The three lowest ³Pᵉ levels of Fe²²⁺, by Lehmann's method

Fe²²⁺ has four electrons around a clamped point nucleus of charge Z = 26. In the continuum, H = Σᵢ(pᵢ²/2 − 26/rᵢ) + Σᵢ<ⱼ 1/rᵢⱼ hartree. The sector ³Pᵉ has spin 1, L = 1 and even parity, with multiplets at E₁ ≤ E₂ ≤ …. Enclose E₁, E₂ and E₃.

Bounds and ranges are rounded outwards (lower ends down, upper ends up), with c and η rounded up. Gaps and the last table's ranges come from the printed numbers.

For a large nuclear charge Z, first-order perturbation theory gives:
order as Z → ∞ | configuration | energy | at Z = 26
1 | 1s²2p² | −(5/4)Z² + 1.7261Z | −800.12
2 | 1s²2p3p | −(85/72)Z² + 1.4031Z | −761.57
3 | 1s²2p4p | −(37/32)Z² + 1.2706Z | −748.59
4 | 1s²2p5p | −(229/200)Z² + 1.2082Z | −742.61

Lehmann's method needs a proved count of the ³Pᵉ levels below some ρ. Bazley's inequality 1/r₁₂ ≥ P(P r₁₂ P)⁻¹P gives solvable Hamiltonians below H, where P projects on pairs from a set of hydrogenic and compact Slater-type orbitals. All omitted orbitals of each l are lowered to the first of them (marked ≥) and feel no repulsion, so the lowest state that uses one is infinitely degenerate, and caps every bound.
orbitals | states | cap (core + omitted orbitals) | E₁ ≥ | E₂ ≥ | E₃ ≥ | E₄ ≥
no repulsion | – | – | −845 | −798.056 | −781.625 | −774.02
1s, 2p–5p | 206 | ²P° + ≥6p at −747.580 | −808.636 | −768.959 | −755.488 | −749.324
1s, 2p–5p + 5 compact | 1757 | ²P° + ≥6p at −743.056 | −803.176 | −764.083 | −750.832 | −744.763
1s, 2p–6p + 9 compact | 8885 | ²P° + ≥7p at −740.116 | −802.387 | −763.439 | −750.240 | −744.162
1s, 2p–8p + 14 compact | 39724 | ²P° + ≥9p at −737.194 | −802.011 | −763.125 | −749.940 | −743.864

From above, 500 Gaussians exp(−Σ aᵢⱼ rᵢ·rⱼ) times one component of u × v, with u and v linear in the rᵢ, projected on ³Pᵉ, give E₁ ≤ −801.3462, E₂ ≤ −762.5050 and E₃ ≤ −749.355. E₁ and E₂ are at least 38 apart; E₂ and E₃ are at least 12 apart; E₃ and E₄ are at least 5.4 apart. So exactly three levels lie below ρ = −743.864.

If (H − x)(H − ρ)/(H + c) is negative on a j-dimensional trial space, with H + c > 0, at least j levels lie between x and ρ. For normalized Ritz vectors ψᵢ with values Uᵢ, the inverse is needed only on Rᵢ = (H − Uᵢ)ψᵢ, and only from above (Goerisch). Split H into kinetic and potential energy, T + V. In this sector H ≥ −802.011, so a dilation gives 0.79T + V ≥ −802.011/0.79. Hence H + c ≥ 0.21(T + 400) for c = 1100 ≥ 0.21 × 400 + 802.011/0.79. Heat kernels then give a matrix η ≥ ⟨Rᵢ,(T + 400)⁻¹Rⱼ⟩. As (ρ + c)/0.21 ≤ 1700, level i loses about 1700ηᵢᵢ/(ρ − Uᵢ) while that is well below the spacings. Otherwise a higher vector's loss can drag down the levels beneath it. The proved bounds solve the whole 3×3 problem, in ball arithmetic.
25 Gaussians (5.8 s):
  U₁ = −800.117, ‖R₁‖² = 71600, η₁₁ = 0.926, proved E₁ ≥ −1005
  U₂ = −760.482, ‖R₂‖² = 77500, η₂₂ = 1.42, proved E₂ ≥ −862
  U₃ = −747.097, ‖R₃‖² = 125000, η₃₃ = 1.81, proved E₃ ≥ −825.6
70 Gaussians (24 s):
  U₁ = −801.231, ‖R₁‖² = 35000, η₁₁ = 0.102, proved E₁ ≥ −804.27
  U₂ = −762.358, ‖R₂‖² = 36900, η₂₂ = 0.119, proved E₂ ≥ −781.6
  U₃ = −749.217, ‖R₃‖² = 35800, η₃₃ = 0.110, proved E₃ ≥ −772.1
200 Gaussians (150 s):
  U₁ = −801.340, ‖R₁‖² = 10700, loss ≈ 1700 × 0.00614/57.5 = 0.18, proved E₁ ≥ −801.522
  U₂ = −762.496, ‖R₂‖² = 11800, loss ≈ 1700 × 0.00833/18.6 = 0.76, proved E₂ ≥ −763.258
  U₃ = −749.345, ‖R₃‖² = 14000, loss ≈ 1700 × 0.00966/5.48 = 3.0, proved E₃ ≥ −752.31
500 Gaussians (880 s):
  U₁ = −801.3462, ‖R₁‖² = 3280, loss ≈ 1700 × 3.80×10⁻⁴/57.5 = 0.011, proved E₁ ≥ −801.3575
  U₂ = −762.5050, ‖R₂‖² = 3440, loss ≈ 1700 × 5.28×10⁻⁴/18.6 = 0.048, proved E₂ ≥ −762.5531
  U₃ = −749.355, ‖R₃‖² = 3390, loss ≈ 1700 × 6.51×10⁻⁴/5.49 = 0.20, proved E₃ ≥ −749.556

Lower bounds with 500 Gaussians, and gaps relative to binding energies of about 68.7, 29.9 and 16.8:
method | E₁ | E₂ | E₃
comparison Hamiltonian | −802.011 (0.97%) | −763.125 (2.1%) | −749.940 (3.5%)
Lehmann without the weight 1/(H + c) | −1367 (823%) | −947 (617%) | −859 (653%)
one vector, ρ = the next comparison level | −801.3622 (0.023%) | −762.5750 (0.23%) | −749.557 (1.2%)
one vector, ρ = the bound just proved for the level above | −801.3620 (0.023%) | −762.5730 (0.23%) | −749.557 (1.2%)
all three vectors together | −801.3575 (0.016%) | −762.5531 (0.16%) | −749.556 (1.2%)
For E₁, moving ρ from −763.125 to −743.864 by including the higher vectors narrows the gap by a factor of 1.4.

A core with L = 0 and even parity can't couple with a free electron to Pᵉ. The ³Pᵉ continuum starts at the lowest ²P° level of Fe²³⁺, which a separate calculation puts in [−732.601, −732.599]. The best enclosures follow, with each binding energy also written as 264.5/ν². The last two columns are the trial states', and uncertified.
i | Eᵢ | Eᵢ − E₁ | binding | ν | ⟨Σrᵢ⟩ | repulsion
1 | [−801.3575, −801.3462] | 0 | [68.745, 68.759] | [1.96131, 1.96152] | 0.536 | 42.42
2 | [−762.5531, −762.5050] | [38.793, 38.853] | [29.904, 29.955] | [2.9715, 2.9741] | 0.857 | 34.62
3 | [−749.556, −749.355] | [51.79, 52.01] | [16.75, 16.96] | [3.949, 3.974] | 1.31 | 31.50